Delsarte–Yudin bounds for 100 pure states on ℂP⁴ with the softened repulsion 1/(r² + 0.2)²

N = 100 pure states of a system with 5 levels act as classical particles. Unit vectors x and y have the distance r = √(1 − |⟨x,y⟩|²). The energy E sums 1/(r² + 0.2)² over all 4950 pairs, and E₀ is its minimum.

Bounds are rounded outwards (lower ones down, upper ones up). Gaps come from the printed bounds.

With t = |⟨x,y⟩|², a pair has f(t) = 1/(1.2 − t)². The zonal polynomials of ℂP⁴ are P₁ = (5t − 1)/4, P₂ = (21t² − 12t + 1)/10, P₃ = (84t³ − 84t² + 21t − 1)/20, P₄ = (330t⁴ − 480t³ + 216t² − 32t + 1)/35, … By the addition theorem, each structure factor S_k = 1 + (1/50) Σ_pairs P_k(t) is a sum of squares. For h = Σ c_k P_k,
E = 5000 c₀ − 50 h(1) + Σ_pairs (f − h) + 50 Σ_(k≥1) c_k S_k,
so E₀ ≥ 5000 c₀ − 50 h(1) if h ≤ f and c₁, c₂, … ≥ 0.

Where should h touch f? The uniform moments are ⟨t^j⟩ = 1/5, 1/15, 1/35, 1/70, … If S₁ to S_m vanished, a particle's 99 partners would have Σ t^j = 100⟨t^j⟩ − 1 = 19, 17/3, 13/7, 3/7, … up to j = m. Rule m, the Gauss or Radau quadrature for these sums, puts w partners at each root t of a polynomial. As f's derivatives are nonnegative, its Hermite interpolant there is an h ≤ f. Each has c_k ≥ 0, and proves E₀ ≥ 50 Σ w f. The last column is the rule's own 1 + Σ w P_(m+1)(t), which no real configuration can make negative. All entries are calculated from the unrounded t and w.
m | polynomial | t (w) | f(t) | lower bound | S_(m+1)
1 | 99t − 19 | 0.192 (99) | 0.9840 | 4870 | −4.2
2 | t(57t − 17) | 0 (35.29), 0.298 (63.71) | 0.6944, 1.230 | 5142.6 | −0.70
3 | 63t² − 24t + 1 | 1/21 (49), 1/3 (50) | 0.7530, 1.331 | 5173.30 | 1.8
At m = 4, the rule has a root outside (0, 1). Rule 3 has S₅ = 1.1, S₆ = 0.49, S₇ = 1.3, S₈ = 0.94, S₉ = 0.95, and nothing negative up to k = 16, so by duality those degrees add nothing.

For an explicit h of degree 3, round the nodes to 0.05, 0.05, 0.35, 0.35 (doubled where h is tangent). Calculated unrounded and shown to 5 decimals, f's divided differences are
order 0: 0.75614, 0.75614, 1.38408, 1.38408
order 1: 1.31503, 2.09313, 3.25667
order 2: 2.59366, 3.87845
order 3: 4.28262
h = 0.75614 + 1.31503(t − 0.05) + 2.59366(t − 0.05)² + 4.28262(t − 0.05)²(t − 0.35)
= 0.69313 + 1.21626t + 0.66648t² + 4.28262t³
= 1.10317 + 2.37894 P₁ + 2.35672 P₂ + 1.01967 P₃.
Here f − h = (t − 0.05)²(t − 0.35)² f⁽⁴⁾(ξ)/24 ≥ 0, h(1) = 6.8585 and E₀ ≥ 5172.9.

The best of 549 numerical descents has, numerically, 66 kinds of site, with t from 0 to 0.467. Its verified energy gives 5173.30 ≤ E₀ ≤ 5180.74. Random positions average 5577.2, so the correlation energy (the amount that the upper bound saves) is 396.5. Relative to the correlation energy, the gap is 78% at degree 1, 9.6% at 2 and 1.9% at 3.

Of the remaining gap of 7.44, Σ (f − h) supplies 70.2% (all shares are uncertified, and from unrounded values). Here the trial's pairs are assigned to the relaxed optimum's nearest shell in t:
r | partners, relaxed | partners, trial | share of gap
0.816 | 50.0 | 51.2 | 49.8%
0.976 | 49.0 | 47.8 | 20.4%
The S_k supply 29.8%. Forbidding P_k at degree 3 adds the last column to the relative gap. A 0 means zero within the solvers' tolerance.
k | c_k | relaxed S_k | trial S_k | share of gap | loss
1 | 2.36 | 0 | 0.00013 | 0.2% | 367%
2 | 2.30 | 0 | 0.00083 | 1.3% | 76%
3 | 0.965 | 0 | 0.044 | 28.3% | 7.7%

No slack term can exceed the gap, so a ground state has every r ≥ 0.27 (by interval bounds on the last f − h; the trial's least is 0.730) and S₁ ≤ 7.44/(50c₁) ≤ 0.064.